Building a superpotential for the logarithmic potential for strangeonium, one function at a time

In the continuum in three dimensions, H = −2∇² + V(r), in GeV and GeV⁻¹, for two quarks of mass 0.5, with V(r) = 0.75 ln r. Bound the lowest level E with ℓ = 0 and with ℓ = 1 by factorizing H. Errors are relative to the kinetic energy.

Bounds are rounded outwards (lower ones down, upper ones up). Errors come from the printed numbers, unless stated otherwise.

For ℓ = 0 and any φ(r), let A = d/dr − 1/r + φ. On reduced radial functions H = 2A†A + L, where L = V + 2(φ′ + 2φ/r − φ²), so E ≥ inf L (Barta), as A†A ≥ 0. If the solution of Au = 0 has a finite norm and energy, it gives the upper bound ⟨L⟩. Maximizing inf L is a convex problem. Of 27 candidate terms, each step adds the one that does best and can be rounded and proved in interval arithmetic, with near ties going to the shorter formula. A few of the others, picked by rank, are compared with it, using unrounded and uncertified optima. The tables give each step's bounds, L at a few radii, and the time to round and prove the lower bound. Errors are measured from the middle of the node count's interval.

1. Alone, a constant leaves an error of 41%. Using 1/(10 + r) instead would make it 1.5 times as large, and using e^(−0.1r) instead would make it 1.6 times as large. With φ = 0.4, L = 1.6/r − 0.32 + 0.75 ln r ≥ 0.998, tightest at r ≈ 2.1. Here u = r exp(−0.4r).
2. Adding 1/(5 + r) removes 93% of the error. That gain would be 96% as large with r e^(−0.1r), 89% with r e^(−0.01r²) and under 1% with 1/r. With φ = 0.92 − 3.874/(5 + r), L = 3.68/r − 1.6928 + 0.75 ln r − 15.496/(r(5 + r)) + 14.25632/(5 + r) − 22.267752/(5 + r)² ≥ 1.141, tightest at r ≈ 1.6 and 6.7. Here u = r (5 + r)^(3.874) exp(−0.92r).
3. Adding r/√(1 + r²) removes 88% of the error. That gain would be 90% as large with r/(4 + r²), 66% with r e^(−0.5r) and under 1% with 1/r. With φ = 0.8 − 3.734/(5 + r) + 0.1019r/√(1 + r²), L = 3.2/r − 1.28 + 0.75 ln r + 0.6114/√(1 + r²) − 0.32608r/√(1 + r²) − 14.936/(r(5 + r)) + 11.9488/(5 + r) − 0.02076722r²/(1 + r²) + 1.5219784r/((5 + r)√(1 + r²)) − 20.417512/(5 + r)² − 0.2038r²/(1 + r²)^(3/2) ≥ 1.1499, tightest at r ≈ 1.9 and 4.9.
4. Adding r e^(−0.01r²) removes 41% of the error. That gain would be 85% as large with r e^(−0.1r). With φ = 0.858 − 4.013/(5 + r) + 0.093r/√(1 + r²) − 0.0053r e^(−0.01r²), φ′ = 4.013/(5 + r)² + 0.093/(1 + r²)^(3/2) + 0.000106(r² − 50)e^(−0.01r²) and L ≥ 1.15038, tightest at r ≈ 0.53, 1.8 and 4.8.

A validated node count gives 1.15106017 < E < 1.15106018, with a kinetic energy near 0.375.
step | lower | error | upper | error | L(0.5) | L(1.6) | L(3) | L(4.8) | L(8) | time
1 | 0.998 | 41% | 1.180 | 7.7% | 2.360 | 1.033 | 1.037 | 1.190 | 1.440 | 4 ms
2 | 1.141 | 2.7% | 1.15138 | 0.085% | 1.368 | 1.141 | 1.146 | 1.144 | 1.143 | 20 ms
3 | 1.1499 | 0.31% | 1.1510642 | 0.0011% | 1.1506 | 1.1503 | 1.1507 | 1.1501 | 1.1574 | 50 ms
4 | 1.15038 | 0.18% | 1.1510622 | 0.00054% | 1.15053 | 1.15053 | 1.15081 | 1.15041 | 1.15171 | 80 ms

Refitting without one term multiplies the final unrounded error by 12 (a constant), 12 (1/(5 + r)), 14 (r/√(1 + r²)) and 1.6 (r e^(−0.01r²)). At step 4 the dual optimum (uncertified), the lowest-energy distribution that these terms can't rule out, puts probabilities 0.034, 0.491, 0.467 and 0.008 at r ≈ 0.520, 1.92, 4.63 and 13.0. Its ⟨r⟩ ≈ 3.23 and ⟨V⟩ ≈ 0.776 compare with the true 3.21 and 0.776.

For ℓ = 1, L = V + 2(φ′ + 4φ/r − φ²).

1. Alone, a constant leaves an error of 22%. Using 1/(20 + r) instead would make it 1.5 times as large, and using e^(−0.05r) instead would make it 1.6 times as large. With φ = 0.4, L = 3.2/r − 0.32 + 0.75 ln r ≥ 1.518, tightest at r ≈ 4.3. Here u = r² exp(−0.4r).
2. Adding 1/(5 + r) removes 96% of the error. That gain would be 99% as large with e^(−0.2r). With φ = 0.77 − 3.5/(5 + r), L = 6.16/r − 1.1858 + 0.75 ln r − 28/(r(5 + r)) + 10.78/(5 + r) − 17.5/(5 + r)² ≥ 1.5957, tightest at r ≈ 5.8. Here u = r² (5 + r)^(7/2) exp(−0.77r).
3. Adding r/√(25 + r²) removes 84% of the error. That gain would be 82% as large with e^(−0.05r). With φ = 1 − 4.703/(5 + r) − 0.15394r/√(25 + r²), L = 8/r − 2 + 0.75 ln r − 1.5394/√(25 + r²) + 0.61576r/√(25 + r²) − 37.624/(r(5 + r)) + 18.812/(5 + r) − 0.0473950472r²/(25 + r²) − 2.89591928r/((5 + r)√(25 + r²)) − 34.830418/(5 + r)² + 0.30788r²/(25 + r²)^(3/2) ≥ 1.59819, tightest at r ≈ 3.2 and 7.4.

A validated node count gives 1.59866697 < E < 1.59866698, with a kinetic energy near 0.375.
step | lower | error | upper | error | L(1) | L(3.4) | L(5.3) | L(7.7) | L(10) | time
1 | 1.518 | 22% | 1.617 | 4.9% | 2.880 | 1.539 | 1.535 | 1.626 | 1.727 | 4 ms
2 | 1.5957 | 0.79% | 1.598728 | 0.016% | 1.6181 | 1.5987 | 1.5960 | 1.5991 | 1.6114 | 20 ms
3 | 1.59819 | 0.13% | 1.5986694 | 0.00065% | 1.6219 | 1.59821 | 1.59850 | 1.59821 | 1.59994 | 60 ms

At step 3 the dual optimum (uncertified), the lowest-energy distribution that these terms can't rule out, puts probabilities 0.42 and 0.58 at r ≈ 3.14 and 7.23. Its ⟨r⟩ ≈ 5.51 and ⟨V⟩ ≈ 1.22 compare with the true 5.51 and 1.22.

These factorizations alone put the excitation energy between 0.4471 and 0.4483.